Lehmann's bounds on two ¹Σ⁺ levels of BLi⁶⁺ at R = 2.5 bohr

Two electrons move in the continuum around fixed nuclei: B and Li are a distance R apart, where R = 2.5. In atomic units Ĥ = h₁ + h₂ + 1/r₁₂, with h = −∇²/2 − 5/r_B − 3/r_Li. Energies omit the nuclear repulsion, 15/2.5 = 6. The point group is C∞v, of whose rotations about the z axis only multiples of 45° are used to sort the states. In the sector ¹Σ⁺ (totally symmetric), the levels are E₀ ≤ E₁ ≤ …, with each multiplet counted once. Enclose the lowest few together.

Energy bounds are rounded outwards (lower ones and ρ down, upper ones up), and certified gaps are rounded up. The height above E₀ and its percentage come from the printed bounds.

The states of h below −2.02 are counted by the eigenvalues above 1 of its Birman–Schwinger kernel. Expanding that in 1300 Sturmians, with a bound on the rest, shows that eigenvalue number 19 is at most 0.958, so there are only 18: 8×σ + 4×π + δ. Gaussian orbitals |i⟩ approximate those, and 3×σ + π more allow for correlation. Bounds on their residuals prove h ≥ Σ eᵢ|i⟩⟨i| − 2.02(1 − P), where P projects on all 23. These are the main ones used below, with their radius about the centre of charge, their mean inverse distance from each kind of centre (which shows where they sit) and their e:

orbital | √⟨r²⟩ | ⟨1/r_B⟩ | ⟨1/r_Li⟩ | e
1σ | 0.996 | 5.00 | 0.40 | −13.704
2σ | 1.62 | 0.41 | 2.96 | −6.526
3σ | 1.03 | 1.18 | 0.64 | −4.668
4σ | 1.8 | 1.28 | 0.33 | −4.091
5σ | 1.6 | 0.77 | 0.89 | −2.880
6σ | 2.5 | 0.40 | 0.71 | −2.674
7σ | 2.6 | 0.51 | 0.56 | −2.338

Without repulsion a configuration has its bare energy, the sum of its e. A state with an electron outside P is only known to lie above −13.704 − 2.02 = −15.724, a ceiling on every bound from these orbitals. Bazley's projection restores part of the repulsion: by Cauchy–Schwarz, 1/r₁₂ is at least the operator that is (Q r₁₂ Q)⁻¹ on a set Q of configurations and 0 elsewhere, so that replacement lowers every level.

Alone in Q, a configuration is lifted by 1/⟨r₁₂⟩, which is less than its true ⟨1/r₁₂⟩, while the others stay at their bare energies. The lowest few are:

sector | configuration | bare | ⟨r₁₂⟩ | bare + 1/⟨r₁₂⟩ | ⟨1/r₁₂⟩
¹Σ⁺ | (1σ)² | −13.704 − 13.704 = −27.408 | 0.4375 | −25.12 | 3.13
¹Σ⁺ | 1σ 2σ | −13.704 − 6.526 = −20.230 | 2.503 | −19.83 | 0.412
¹Σ⁺ | 1σ 3σ | −13.704 − 4.668 = −18.372 | 1.188 | −17.53 | 1.17
¹Σ⁺ | 1σ 4σ | −13.704 − 4.091 = −17.795 | 1.114 | −16.90 | 1.25
¹Σ⁺ | 1σ 5σ | −13.704 − 2.880 = −16.584 | 1.910 | −16.06 | 0.764
¹Σ⁺ | 1σ 6σ | −13.704 − 2.674 = −16.378 | 2.933 | −16.04 | 0.402
¹Σ⁺ | 1σ 7σ | −13.704 − 2.338 = −16.042 | 2.663 | −15.67 | 0.502

That projection supplies a ρ ≤ Eₙ. Take the lowest n Ritz functions ψ of K correlated Gaussians, with upper bounds λ and residuals r = (Ĥ − λ)ψ. If their matrix of (Ĥ − x)(Ĥ − ρ) has k negative eigenvalues, then at least k levels lie between x and ρ, so Eₙ₋ₖ > x. That is Lehmann's bound. Even with half its kinetic energy, h is certified to stay above −30. So with T the electrons' kinetic energy and any s > 0, Ĥ + c ≥ (T + s)/2 for c = 60 + s/2. Dividing the product by Ĥ + c gives a weighted bound, in which (ρ + c)μ takes the place of ‖r‖² when x is near λ, for a certified μ ≥ 2⟨r|(T + s)⁻¹|r⟩. For comparison, "one by one" estimates the gap from applying that to single functions from the top down, each taking as its ρ the better of the result for the level above and Bazley's bound on it.

¹Σ⁺ has 11·12/2 (σ⊗σ) + 5·6/2 (π⊗π) + 1·2/2 (δ⊗δ) = 82 configurations. With Q made from the lowest orbitals:

orbitals | size of Q | E₀ ≥ | E₁ ≥ | E₂ ≥
1 | 1 | −25.123 | −20.230 | −18.372
2 | 3 | −25.123 | −19.831 | −18.372
3 | 6 | −25.095 | −19.827 | −17.795
5 | 7 | −25.090 | −19.827 | −17.795
8 | 13 | −25.053 | −19.827 | −17.500
12 | 25 | −25.041 | −19.824 | −17.459
18 | 47 | −25.026 | −19.824 | −17.447
21 | 61 | −24.941 | −19.823 | −17.422
23 | 82 | −24.734 | −19.823 | −17.377

Take n = 2, ρ = −17.377, s = 20 and c = 70. In brackets is each Ritz value's gap to its weighted lower bound, with both rounded outwards:

K | λ₀ | λ₁ | seconds
8 | −24.230 (2.798) | −19.621 (6.869) | 0.4
16 | −24.409 (0.420) | −19.775 (1.626) | 0.8
32 | −24.431 (0.037) | −19.809 (0.206) | 1.7
64 | −24.4332 (0.0025) | −19.8135 (0.0124) | 4.6
128 | −24.43333 (0.00011) | −19.81373 (0.00047) | 13
256 | −24.433335 (0.000021) | −19.813741 (0.000094) | 43

At K = 256, the certified gaps compare with the estimates from the matrix's diagonal alone:

level | ‖r‖²/(ρ − λ) | unweighted gap | μ(ρ + c)/(ρ − λ) | weighted gap | one by one
E₀ | 3.00/7.056335 ≈ 0.43 | 0.43 | 2.71×10⁻⁶·52.623/7.056335 ≈ 2.0×10⁻⁵ | 0.000021 | 2.9×10⁻⁵
E₁ | 2.51/2.436741 ≈ 1.0 | 1.1 | 4.34×10⁻⁶·52.623/2.436741 ≈ 9.4×10⁻⁵ | 0.000094 | 9.4×10⁻⁵

level | leading configurations (uncertified) | best enclosure | height above E₀
E₀ | (1σ)² 99% | [−24.433356, −24.433335] | —
E₁ | 1σ 2σ over 99% | [−19.813835, −19.813741] | [4.619500, 4.619615] (±0.0012%)